Order of two Bloch levels at Γ in a hexagonal lattice with space group P6

A particle in the infinite continuum has H = −∇² + V, with

V = 0.3 C₁ − 0.1 C₂ − 0.05 C₃
C₁ = cos z
C₂ = [cos(2x − y) + cos(x − 2y) + cos(x + y)] sin z
C₃ = cos(3x − y) + cos(2x − 3y) + cos(x + 2y)

The coordinates are the phases bᵢ·r of the cell's reciprocal basis, so ∇² = ∂x² + ∂x∂y + ∂y² + 1.5∂z², with energies in units of ħ²b₁²/2m. Reciprocal vectors G = (h, j, l) have integer entries, and |G|² = h² + hj + j² + 1.5l².

At Bloch vector k = (0, 0, 0), sector A is even under (x, y, z) → (y, −x + y, z). Sector B is odd under (y, −x + y, z). Bound their lowest levels, E_A and E_B, and Δ = E_B − E_A.

Bounds and percentage ranges are rounded outwards (lower limits down, upper ones up). Percentages, and bounds on Δ for this V, come from the printed numbers.

Term by term V ≥ −(0.3×1 + 0.1×3 + 0.05×3) = −0.75, and subdividing the cell proves V ≥ v = −0.575.

Sector A has symmetrized waves of kinetic energy 0, 1, 1.5, …, of which seven are needed.

function | kinetic energy t | mean square
f₁ = 1 | 0 | 1
f₂ = cos z | 1.5 | 1/2
f₃ = [cos(2x − y) + cos(x − 2y) + cos(x + y)] sin z | 4.5 | 3/4
f₄ = cos 2z | 6 | 1/2
f₅ = cos(3x − y) + cos(2x − 3y) + cos(x + 2y) | 7 | 3/2
f₆ = [cos(3x − y) + cos(2x − 3y) + cos(x + 2y)] cos z | 8.5 | 3/4
f₇ = [cos(2x − y) + cos(x − 2y) + cos(x + y)] sin 2z | 9 | 3/4

C₁f₁ = f₂
C₂f₁ = f₃
C₃f₁ = f₅
Vf₁ = 0.3 f₂ − 0.1 f₃ − 0.05 f₅
C₁f₂ = (1/2) f₁ + (1/2) f₄
C₂f₂ = (1/2) f₇
C₃f₂ = f₆
Vf₂ = 0.15 f₁ + 0.15 f₄ − 0.05 f₆ − 0.05 f₇

So f₁ has energy θ = 0, and squared couplings (after normalization) w₂ = 0.3²/2 = 0.045, w₃ = 0.1²×(3/4) = 0.0075 and w₅ = 0.05²×(3/2) = 0.00375. Orthogonal to f₁ and f₂, H ≥ t + v ≥ 1 − 0.575 = 0.425. So E = −0.032 is a lower bound if the Schur complement of H − E on f₁ and f₂ is nonnegative. Each other function lowers that by at most the product of its couplings over t + v − E, which leaves [[a, b], [b, c]], with
a = 0.032 − 0.0075/3.957 − 0.00375/6.457 ≥ 0.02952
c = 0.766 − 0.01125/5.457 − 0.001875/7.957 − 0.001875/8.457 ≥ 0.76348
b = 0.15
As a > 0 and ac ≥ b², E_A ≥ −0.032. From above, f₁ + u f₂ has energy (0.3 u + 0.75 u²)/(1 + 0.5 u²), and u = −0.2 gives E_A ≤ −0.0294.

Sector B starts at t = 1, 2.5, 2.5, …, of which 23 are needed.

function | t | mean square
g₁ = sin x − sin y − sin(x − y) | 1 | 3/2
g₂ = [sin x − sin y − sin(x − y)] sin z | 2.5 | 3/4
g₃ = [sin x − sin y − sin(x − y)] cos z | 2.5 | 3/4
g₄ = sin(2x − y) − sin(x − 2y) − sin(x + y) | 3 | 3/2
g₅ = sin 2x − sin 2y − sin(2x − 2y) | 4 | 3/2
g₆ = [sin(2x − y) − sin(x − 2y) − sin(x + y)] cos z | 4.5 | 3/4
g₇ = [sin 2x − sin 2y − sin(2x − 2y)] sin z | 5.5 | 3/4
g₈ = [sin 2x − sin 2y − sin(2x − 2y)] cos z | 5.5 | 3/4
g₉ = sin(3x − 2y) − sin(2x + y) − sin(x − 3y) | 7 | 3/2
g₁₀ = [sin x − sin y − sin(x − y)] sin 2z | 7 | 3/4
g₁₁ = [sin x − sin y − sin(x − y)] cos 2z | 7 | 3/4
g₁₂ = [sin(3x − y) − sin(2x − 3y) − sin(x + 2y)] sin z | 8.5 | 3/4
g₁₃ = [sin(3x − 2y) − sin(2x + y) − sin(x − 3y)] sin z | 8.5 | 3/4
g₁₄ = [sin(3x − 2y) − sin(2x + y) − sin(x − 3y)] cos z | 8.5 | 3/4
g₁₅ = sin 3x − sin 3y − sin(3x − 3y) | 9 | 3/2
g₁₆ = [sin 2x − sin 2y − sin(2x − 2y)] sin 2z | 10 | 3/4
g₁₇ = [sin 3x − sin 3y − sin(3x − 3y)] cos z | 10.5 | 3/4
g₁₈ = sin(4x − 2y) − sin(2x − 4y) − sin(2x + 2y) | 12 | 3/2
g₁₉ = sin(4x − y) − sin(3x − 4y) − sin(x + 3y) | 13 | 3/2
g₂₀ = [sin(3x − y) − sin(2x − 3y) − sin(x + 2y)] sin 2z | 13 | 3/4
g₂₁ = [sin(3x − 2y) − sin(2x + y) − sin(x − 3y)] sin 2z | 13 | 3/4
g₂₂ = [sin(4x − 2y) − sin(2x − 4y) − sin(2x + 2y)] cos z | 13.5 | 3/4
g₂₃ = [sin(4x − y) − sin(3x − 4y) − sin(x + 3y)] cos z | 14.5 | 3/4

C₁g₁ = g₃
C₂g₁ = g₂ − g₇ + (1/2) g₁₂ − (1/2) g₁₃
C₃g₁ = −(1/2) g₄ + (1/2) g₅ + (1/2) g₉ − (1/2) g₁₅ − (1/2) g₁₈ + (1/2) g₁₉
Vg₁ = −0.1 g₂ + 0.3 g₃ + 0.025 g₄ − 0.025 g₅ + 0.1 g₇ − 0.025 g₉ − 0.05 g₁₂ + 0.05 g₁₃ + 0.025 g₁₅ + 0.025 g₁₈ − 0.025 g₁₉
C₁g₃ = (1/2) g₁ + (1/2) g₁₁
C₂g₃ = (1/2) g₁₀ − (1/2) g₁₆ + (1/4) g₂₀ − (1/4) g₂₁
C₃g₃ = −(1/2) g₆ + (1/2) g₈ + (1/2) g₁₄ − (1/2) g₁₇ − (1/2) g₂₂ + (1/2) g₂₃
Vg₃ = 0.15 g₁ + 0.025 g₆ − 0.025 g₈ − 0.05 g₁₀ + 0.15 g₁₁ − 0.025 g₁₄ + 0.05 g₁₆ + 0.025 g₁₇ − 0.025 g₂₀ + 0.025 g₂₁ + 0.025 g₂₂ − 0.025 g₂₃

Here θ = 1, and w₂ = 0.1²/2 = 0.005, w₃ = 0.3²/2 = 0.045, w₄ = 0.025² = 0.000625, w₅ = 0.025² = 0.000625, w₇ = 0.1²/2 = 0.005, w₉ = 0.025² = 0.000625, w₁₂ = 0.05²/2 = 0.00125, w₁₃ = 0.05²/2 = 0.00125, w₁₅ = 0.025² = 0.000625, w₁₈ = 0.025² = 0.000625 and w₁₉ = 0.025² = 0.000625. Keeping g₁ and g₃, with E = 0.9627 below 2.5 − 0.575:
a = 0.0373 − 0.005/0.9623 − 0.000625/1.4623 − 0.000625/2.4623 − 0.005/3.9623 − 0.000625/5.4623 − 0.0025/6.9623 − 0.000625/7.4623 − 0.000625/10.4623 − 0.000625/11.4623 ≥ 0.02948
c = 0.76865 − 0.0003125/2.9623 − 0.0003125/3.9623 − 0.0125/5.4623 − 0.0003125/6.9623 − 0.00125/8.4623 − 0.0003125/8.9623 − 0.000625/11.4623 − 0.0003125/11.9623 − 0.0003125/12.9623 ≥ 0.76584
b = 0.15
As a > 0 and ac ≥ b², E_B ≥ 0.9627. From above, g₁ + u g₃ has energy (1 + 0.3 u + 1.25 u²)/(1 + 0.5 u²), and u = −0.2 gives E_B ≤ 0.9706.

So far 0.9921 ≤ Δ ≤ 1.0026, which already puts A lower. Now let P project on a sector's n functions of least kinetic energy, listed above or not. Ritz's upper bound ignores the rest. Schur's lower bound keeps the couplings to them, but lowers V to −0.575 among them. Aronszajn's lowers W = V + 0.575 ≥ 0 to WP(PWP)⁻¹PW, and also bounds the second level, which Temple's inequality needs.

sector | n | Ritz (upper) | Schur | Aronszajn | Temple | (upper − best lower)/splitting | time
A | 1 | 0.000 | −0.049 | −0.046 | −0.133 | 4.6% | 3 ms
A | 4 | −0.0294 | −0.0320 | −0.0320 | −0.0413 | 0.26% | 3 ms
A | 10 | −0.03104 | −0.03172 | −0.03171 | −0.03533 | 0.067% | 3 ms
A | 22 | −0.031649 | −0.031666 | −0.031666 | −0.031784 | 0.0017% | 4 ms
B | 1 | 1.000 | 0.946 | 0.950 | 0.933 | 5.0% | 4 ms
B | 3 | 0.9674 | 0.9648 | 0.9648 | 0.9596 | 0.26% | 3 ms
B | 7 | 0.9670 | 0.9649 | 0.9649 | 0.9602 | 0.21% | 4 ms
B | 17 | 0.96538 | 0.96516 | 0.96516 | 0.96407 | 0.022% | 5 ms
B | 39 | 0.96517992 | 0.96517976 | 0.96517976 | 0.96517824 | 1.6×10⁻⁵% | 8 ms

Hence 0.99682876 ≤ Δ ≤ 0.99684592, and A is lower. Among all the levels at this k (uncertified), E_A is band 1.

First-order perturbation theory gives Δ = 1. Second order gives 0 − 0.045/1.5 − 0.0075/4.5 − 0.00375/7 ≈ −0.03220 for A, which is provably too low, by 0.053% to 0.056% of |Δ|. For B it gives 1 − 0.05/1.5 − 0.000625/2 − 0.000625/3 − 0.005/4.5 − 0.000625/6 − 0.0025/7.5 − 0.000625/8 − 0.000625/11 − 0.000625/12 ≈ 0.96441, which is provably too low, by about 0.077% of |Δ|.

With λV in place of V, the two unrounded second-order sums predict Δ ≈ 1 − 0.003387 λ².

λ | predicted | certified Δ
−1 | 0.997 | [0.996, 0.997]
0.25 | 1.00 | [0.999, 1.000]
0.5 | 0.999 | [0.999, 1.000]
1 | 0.997 | [0.996, 0.997]
2 | 0.986 | [0.988, 0.989]
4 | 0.946 | [0.966, 0.967]